Frustrating spins 1/2 on a 12-site fragment of the face-centred cubic lattice

All 12 sites have spin s = 1/2. H = Σ J Sᵢ·Sⱼ over 18 bonds:
J = 1 on 1–2, 2–3, 3–5, 3–6, 4–5, 4–8, 4–9, 5–10, 6–10, 7–8, 9–10, 10–11, 10–12
J = x on 3–4, 5–6, 5–9, 6–9, 11–12
As x rises from 0, bound the first point x* at which the ground state's total spin changes.

Bounds are rounded outwards (lower ones down, upper ones up), and the intercepts and slopes of the states' lines are rounded up. Percentages come from the printed bounds.

Write H = A + xB. For x ≤ 0, Lieb–Mattis applies to the sublattices {1,3,4,7,10} and {2,5,6,8,9,11,12}, of spins 5×1/2 = 5/2 and 7×1/2 = 7/2, so S = 1. Let E be the lowest energy with S = 1, and F that of the other 6 sectors. Certified diagonalization (<0.1 s) gives, at x = 0:
S | multiplets | energy ≥ | slope ⟨B⟩ ≤
0 | 132 | −4.841 | 0.048
1 | 297 | −5.249 | 1.042
2 | 275 | −4.640 | 1.097
3 | 154 | −3.850 | 1.029
4 | 54 | −2.066 | 1.197
The 2 sectors left out have energy ≥ 0.066.

Split B into solvable pieces, with S(…) summing spins:
  0.5 S(5,6,9)² ≥ 0.5×(1/2)×(3/2) = 0.375
  S₃·S₄ ≥ −(1/2)×(1/2 + 1) = −0.75
  S₁₁·S₁₂ ≥ −(1/2)×(1/2 + 1) = −0.75
Subtract the squares' s(s+1) terms, 1.5×0.75 = 1.125. So B ≥ 0.375 − 0.75 − 0.75 − 1.125 = −2.25. By Weyl, F ≥ −4.841 − 2.25x while E's state at x = 0 gives E ≤ −5.248 + 1.042x, so x* ≥ 0.407/3.292 ≥ 0.123.

E and F are concave, so they lie above their chords and below their states' lines ⟨A⟩ + x⟨B⟩. The spin holds while one of E's lines is under F's chords, and has changed once one of F's lines is under E's chords. A coarse scan first finds the spin changed at x = 0.5, so start there.
x = 0.5: E ≥ −4.808 with line −5.115 + 0.617x, and F ≥ −4.889 (S = 0) with line −4.725 − 0.326x.
  −5.115 + 0.617x minus F's chord is −0.274 at 0 and 0.0825 at 0.5, so x* ≥ 0.5×0.274/0.3565 ≥ 0.384.
  −4.725 − 0.326x minus E's chord is 0.524 at 0 and −0.08 at 0.5, so x* ≤ 0.5×0.524/0.604 ≤ 0.434.
x = 0.4: E ≥ −4.877 with line −5.181 + 0.763x, and F ≥ −4.863 (S = 0) with line −4.781 − 0.202x.
  [0, 0.4] is safe: at worst, at 0.4, −4.875 < −4.863.
  −5.181 + 0.763x minus F's chord is −0.0128 at 0.4 and 0.0895 at 0.5, so x* ≥ 0.4 + 0.1×0.0128/0.1023 ≥ 0.4125.
  −4.781 − 0.202x minus E's chord is 0.0152 at 0.4 and −0.074 at 0.5, so x* ≤ 0.4 + 0.1×0.0152/0.0892 ≤ 0.4171.
x = 0.42: E ≥ −4.8619 with line −5.1714 + 0.7374x, and F ≥ −4.8666 (S = 0) with line −4.772 − 0.2248x.
  −5.1714 + 0.7374x minus F's chord is −0.01344 at 0.4 and 0.004908 at 0.42, so x* ≥ 0.4 + 0.02×0.01344/0.018348 ≥ 0.4146.
  −4.772 − 0.2248x minus E's chord is 0.01508 at 0.4 and −0.004516 at 0.42, so x* ≤ 0.4 + 0.02×0.01508/0.019596 ≤ 0.4154.

So 0.4146 ≤ x* ≤ 0.4154. The width is 0.19% of the lower end, and Weyl's bound reached 30% of that end. To first order in x, S = 0 would cross at (−4.841 + 5.249)/(1.042 − 0.048) ≈ 0.410. Classical spins start to cant near 0.392. Further diagonalization finds a ground state with S = 0 at x = 0.417, 0.5, 1, 1.5, 2, 3, 5 and 10.